Glauber dynamics of the three-state Potts model on the anisotropic honeycomb lattice

Every site of the anisotropic honeycomb lattice (each site has 2 zigzag bonds and 1 vertical bond) has a colour a, b or c. A configuration's weight has a factor 2 per zigzag bond with equal colours and 5/2 per vertical bond with equal colours. At rate 1 each site is redrawn given the rest. Bound the generator's least nonzero decay rate Δ, for all large periodic systems whose sides are multiples of 6 cells.

All bounds and ranges are rounded outwards (lower limits down, upper ones up). The percentage width comes from the printed bounds.

Dobrushin's bound. A one-site difference between two coupled copies heals at rate 1. It spreads to a neighbour no faster than its influence, the total variation by which it changes that neighbour's law. So Δ ≥ 1 − Σ influence. Throughout, outside neighbours are treated as independent, even if shared or adjacent, which only adds cases. A site's law, as one neighbour (the partner) changes, with one row for each value of its odds, up to symmetry:
other neighbours | odds a:b:c without the partner | odds if the partner is a, b, c | influence
zigzag bond:
zigzag a, vertical b | 4:5:2 | 8:5:2, 2:5:1, 4:5:4 | 7/24
zigzag a, vertical a | 5:1:1 | 10:1:1, 5:2:1, 5:1:2 | 5/24
vertical bond:
zigzag ab | 2:2:1 | 5:2:1, 2:5:1, 4:4:5 | 3/8
zigzag aa | 4:1:1 | 10:1:1, 8:5:2, 8:2:5 | 3/10
Here 1 − (2·7/24 + 1·3/8) gives Δ ≥ 1/24.

Pairs. Minus the generator is a sum H of projectors hₓ = 1 − (conditional average over site x), which commute unless adjacent, so H² ≥ H + Σ{h,h′} over bonds. Also {h,h′} ≥ −c(h + h′), with c the two sites' maximal correlation given the rest. The largest distinct values:
bond | their odds without each other | joint weights | c²
zigzag | 4:5:2, 4:5:2 | [[16,10,4], [10,25,5], [4,5,4]] | 0.0829
zigzag | 4:5:2, 5:4:2 | [[40,16,8], [25,40,10], [10,8,8]] | 0.0826
zigzag | 4:5:2, 2:4:5 | [[16,16,20], [10,40,25], [4,8,20]] | 0.0653
zigzag | 4:5:2, 2:5:4 | [[8,10,8], [5,25,10], [2,5,8]] | 0.0686
vertical | 4:1:1, 4:1:1 | [[80,8,8], [8,5,2], [8,2,5]] | 9/100
vertical | 4:1:1, 2:2:1 | [[40,16,8], [4,10,2], [4,4,5]] | 0.107
vertical | 2:2:1, 2:2:1 | [[20,8,4], [8,20,4], [4,4,5]] | 9/64
vertical | 2:2:1, 2:1:2 | [[10,2,4], [4,5,4], [2,1,5]] | 0.117
So c ≤ 0.288 on zigzag bonds and 3/8 on vertical bonds. Then 1 − (2·0.288 + 1·3/8) gives Δ ≥ 0.049.

The coefficient of h may depend on the other sites, which h leaves alone. An exact check shows {h,h′} + ah + a′h′ ≥ 0 with these a, listed by the site's odds without its partner, for partner a, b, c:
zigzag bond: 5:1:1 → 0.24, 0.18, 0.18; 5:4:2 → 0.31, 0.3, 0.22; 5:2:4 → 0.31, 0.22, 0.3; 4:5:2 → 0.3, 0.31, 0.22; 4:2:5 → 0.3, 0.22, 0.31; 1:5:1 → 0.18, 0.24, 0.18; 2:4:5 → 0.22, 0.3, 0.31; 2:5:4 → 0.22, 0.31, 0.3; 1:1:5 → 0.18, 0.18, 0.24
vertical bond: 4:1:1 → 0.38, 0.26, 0.26; 2:2:1 → 0.37, 0.37, 0.42; 2:1:2 → 0.37, 0.42, 0.37; 1:4:1 → 0.26, 0.38, 0.26; 1:2:2 → 0.42, 0.37, 0.37; 1:1:4 → 0.26, 0.26, 0.38
Over its bonds, a site's a add up, for example, to 2·0.3 + 0.26 = 0.86 amid zigzag aa, vertical b; 0.18 + 0.31 + 0.37 = 0.86 amid zigzag ab, vertical a; 0.31 + 0.18 + 0.37 = 0.86 amid zigzag ab, vertical b; 0.18 + 0.31 + 0.37 = 0.86 amid zigzag ac, vertical a; 0.31 + 0.18 + 0.37 = 0.86 amid zigzag ac, vertical c; 0.18 + 0.31 + 0.37 = 0.86 amid zigzag bc, vertical b; 0.31 + 0.18 + 0.37 = 0.86 amid zigzag bc, vertical c. The largest possible sum is 0.86, so Δ ≥ 0.14.

Clusters. A semidefinite program shares the products in H² among the bonds and the connected sets of k sites, so that each set's Σb{h,h′} + Σah is ≥ 0 for every boundary. Then Δ ≥ 1 − Σa, summed over the sets that contain a site.
k | shapes | boundary cases | Δ ≥ (each a constant) | Δ ≥ (each a depends on the neighbours) | unknowns in the latter | seconds
2 | 2 | 66 | 0.0491 | 0.151 | 45 | 0.06
3 | 2 | 363 | 0.138 | 0.186 | 167 | 5
Without the positive products of non-neighbours, k = 3 gives 0.174.

Upper bound. Δ ≤ ⟨H²⟩/⟨H⟩ for any test function. Take Σεₓuₓ, with u = 1, 0, 0 on a, b, c and ε of one sign. With dₓ = hₓuₓ, the ratio is 1 + 2Σ_bonds Re(ε*ε′)⟨dd′⟩/Σ_sites |ε|²⟨d²⟩. Each average lies between its extremes over all boundary conditions of a surrounding patch:
patch | ⟨d²⟩ | ⟨dd′⟩ zigzag | ⟨dd′⟩ vertical | Δ ≤
6 sites (0.02 s) | 0.136 to 0.202 | −0.0453 to −0.0257 | −0.0624 to −0.0368 | 0.564
10 sites (0.05 s) | 0.152 to 0.194 | −0.0439 to −0.0289 | −0.0612 to −0.0411 | 0.491
12 sites (0.3 s) | 0.157 to 0.192 | −0.0429 to −0.0308 | −0.06 to −0.0435 | 0.453
Per cell, the last is 1 + (−4·0.0308 − 2·0.0435)/(2·0.192). So 0.186 ≤ Δ ≤ 0.453, a width of 59% of the upper bound.